Boundary terms in a cluster bound for the attractive Hubbard model on a chain with triangles and four sites per cell at n = 1/2

Spin-½ electrons move on an infinite one-dimensional lattice with sites A, B, C and D in each cell. Each cell's bonds, with the far end's cell offset in brackets, are of three types:
  α: A–C, A–D, C–A(1), D–A(1)
  β: B–C, B–D
  γ: C–D
Coordination numbers are 4 for A, C and D, and 2 for B.

  H = −Σ_bonds t T_ij + Σ_sites U d_i,

with T_ij = Σ_σ (c†_iσ c_jσ + h.c.), n_i = n_i↑ + n_i↓ and d_i = n_i↑ n_i↓. Here t = 1 and U = −8. There are n = 1/2 electrons per site, or 2 per cell, and e is the ground-state energy per site.

Take the cluster B0 C0 D0 A1 C1, with sites numbered 1 to 5 in that order. Sites are named by position, so B1 is site B of cell 1. Which equalities between the means of equivalent operators raise its lower bound on e most, once the weights of H's own terms are optimized?

Bounds are rounded outwards (lower ones down, upper ones up). Gaps and percentages come from the printed numbers.

Averaging a ground state over the lattice's symmetries keeps its energy and gives equivalent terms equal means. The equivalent sites are C ~ D. So if a cluster operator h has the same total coefficient, for each type of term, as one cell of H − μ Σ n_i, then 4e − 2μ = ⟨h⟩, which is at least the lowest level λ of h over all sectors of particle number and Sᶻ. Each bound has its own best μ, and a cluster's means refer to a mixture of the lowest states of h with the right density. The cluster has the bonds α 24 34 45, β 12 13, γ 23. Equal weights give
  h = −(4/3)(T_24 + T_34 + T_45) − (T_12 + T_13 + T_23) − 8(d_1 + d_4) − (16/3)(d_2 + d_3 + d_5) − μ[(n_1 + n_4) + (2/3)(n_2 + n_3 + n_5)],
and e ≥ −2.6982 at μ ≈ −4.32. The largest sector has 100 states. Some of the means that should agree are (uncertified)
  T_24 0.879, T_34 0.879, T_45 0.528;
  n_2 0.640, n_3 0.640, n_5 0.485.
The optimized weights, at μ = −4.39, round to
  h = −2.87(T_24 + T_34)/2 − 1.13 T_45 − 2(T_12 + T_13)/2 − T_23 − 8 d_4 − 8 d_1 − 16.34(d_2 + d_3)/2 + 0.34 d_5 + 4.39 n_4 + 4.39 n_1 + 8.77(n_2 + n_3)/2 + 0.01 n_5.
With 0, 1, 2, … electrons the lowest levels are about 0.00, −0.35, −1.810, −1.815, −1.818, −1.08, −0.85, 0.39, 0.57, 2.41, 3.12. The proved minimum gives e ≥ [−1.8176 − 4.39 × 2]/4 = −2.6494. A separate certificate, not shown, has less rounded coefficients, and its own minimum over all particle numbers gives −2.6481.

Upper bounds come from trial states. Uncorrelated sites, filled at random so as to minimize just the on-site terms, have energy −2. A BCS state (on-site pair amplitudes up to 0.40) gives e ≤ −2.3715. Matrix-product states of bond dimension 16 and 40 give e ≤ −2.4861 and −2.4866. A gap is the distance from a lower bound to −2.4866, relative to the energy −2 + 2.4866 = 0.4866 gained over the uncorrelated sites.

If operators F and G are equivalent in the lattice, a multiple of F − G may be added to h, and the best one forces ⟨F⟩ = ⟨G⟩. We write P_ij = c†_i↑ c†_i↓ c_j↓ c_j↑ + h.c., X_ij = Σ_σ (c†_iσ c_jσ + h.c.) n_i,−σ and R_kij = c†_k↑ c†_k↓ (c_i↓ c_j↑ + c_j↓ c_i↑) + h.c. For the five types of operator whose means disagree most, among simple ones on up to three orbitals, imposing just the most violated relation gives
  P_24 − P_45, with mean 0.120: e ≥ −2.6411;
  R_245 − R_524, with mean 0.103: e ≥ −2.6420;
  R_345 − R_534, with mean 0.103: e ≥ −2.6420;
  n_4 n_5 − n_2 n_4, with mean 0.079: e ≥ −2.6451;
  X_25 − X_52, with mean 0.055: e ≥ −2.6444.
Each step below makes such trials and keeps the best, reoptimizing all coefficients. An arrow is a translation, and ~ another symmetry.
step | F | G | their sites | ⟨F⟩, ⟨G⟩ before | both after | lower bound | its rise as a share of the starting gap
1 | P_24 | P_45 | C0 A1 ~ A1 C1 | 0.406, 0.286 | 0.361 | −2.6411 | 4.3%
2 | X_45 | X_43 | A1 C1 ~ A1 D0 | 0.412, 0.370 | 0.396 | −2.6372 | 2.4%
3 | n_3 T_45 | n_5 T_34 | D0 A1 C1 ~ C1 D0 A1 | 0.313, 0.242 | 0.253 | −2.6334 | 2.4%
4 | X_54 | X_24 | C1 A1 ~ C0 A1 | 0.299, 0.277 | 0.277 | −2.6317 | 1.1%
5 | X_25 | X_52 | C0 C1 ~ C1 C0 | 0.102, 0.083 | 0.097 | −2.6307 | 0.6%
6 | X_35 | X_53 | D0 C1 ~ C1 D0 | 0.102, 0.079 | 0.091 | −2.6297 | 0.6%
7 | R_245 | R_524 | C0 A1 C1 ~ C1 C0 A1 | 0.171, 0.155 | 0.164 | −2.6292 | 0.3%
8 | n_2 T_45 | n_5 T_24 | C0 A1 C1 ~ C1 C0 A1 | 0.255, 0.220 | 0.229 | −2.6284 | 0.5%
9 | R_124 | R_134 | B0 C0 A1 ~ B0 D0 A1 | 0.077, 0.069 | 0.074 | −2.6282 | 0.1%
10 | X_43 | X_42 | A1 D0 ~ A1 C0 | 0.411, 0.404 | 0.410 | −2.6275 | 0.4%
11 | n_1 T_24 | n_1 T_34 | B0 C0 A1 ~ B0 D0 A1 | 0.134, 0.130 | 0.133 | −2.6275 | 0%
12 | n_2 T_34 | n_3 T_24 | C0 D0 A1 ~ D0 C0 A1 | 0.109, 0.106 | 0.108 | −2.6275 | 0%

Optimizing the weights of H's terms imposes 7 relations and gives −2.6481. Whole families, with S_i the spin at i, Y_ij = Σ_σ (c†_iσ c_jσ + h.c.)(n_i,−σ − n_j,−σ)² and S_ij = ½ c†_i σ c_j + h.c. (σ being the Pauli matrices), add to that:
family | more relations | lower bound | share of that gap closed
+ X_ij | 9 | −2.6302 | 11%
+ S_i·S_j | 3 | −2.6384 | 6.0%
+ R_kij | 7 | −2.6398 | 5.1%
+ P_ij | 3 | −2.6405 | 4.7%
+ Y_ij | 3 | −2.6420 | 3.8%
+ n_i n_j | 3 | −2.6439 | 2.6%
+ n_i d_j | 9 | −2.6451 | 1.9%
+ d_k T_ij | 7 | −2.6471 | 0.6%
+ n_k T_ij | 7 | −2.6472 | 0.6%
+ d_i d_j | 3 | −2.6473 | 0.5%
+ n_k S_i·S_j | 7 | −2.6473 | 0.5%
+ d_k S_i·S_j | 7 | −2.6477 | 0.2%
+ the families on up to two orbitals together | 33 | −2.6277 | 13%
+ the families on up to three orbitals together | 76 | −2.6263 | 13%
The first eight families' largest mismatches at the optimized weights are X_25 0.080 against X_52 0.025; S_2·S_4 −0.046 against S_4·S_5 −0.063; R_345 0.189 against R_534 0.086; P_24 0.406 against P_45 0.286; Y_45 0.690 against Y_24 0.650; n_4 n_5 0.220 against n_2 n_4 0.141; n_4 d_5 0.056 against n_4 d_2 0.032; d_5 T_24 0.122 against d_2 T_45 0.100.
The families S_k·S_ij and n_k n_i n_j, with eight relations in all, gain next to nothing alone and have no row. The last row took 2 s from a warm start, and the twelve chosen relations reach 94% of its gain over their starting point.

The gap 0.1397 of the best bound splits among the terms of H by the difference of their uncertified means:
term | coefficient per site | mean in the bound | in the best trial state | part of the gap
d_i on A | −2 | 0.3333 | 0.0949 | 0.477
d_i on B | −2 | 0.0965 | 0.0745 | 0.044
d_i on C and D | −4 | 0.1512 | 0.2951 | −0.576
T_ij on α bonds | −1 | 0.8387 | 0.4700 | 0.369
T_ij on β bonds | −0.5 | 0.3384 | 0.5273 | −0.094
T_ij on γ bonds | −0.25 | 0.6162 | 0.9360 | −0.080

Result: −2.6263 ≤ e ≤ −2.4866, a gap of 29%. The lower bound comes from adding the families on up to three orbitals together, by a separate certificate that is not shown. The best mean-field energy found, −2.3715, is too high by 0.1151 to 0.2548.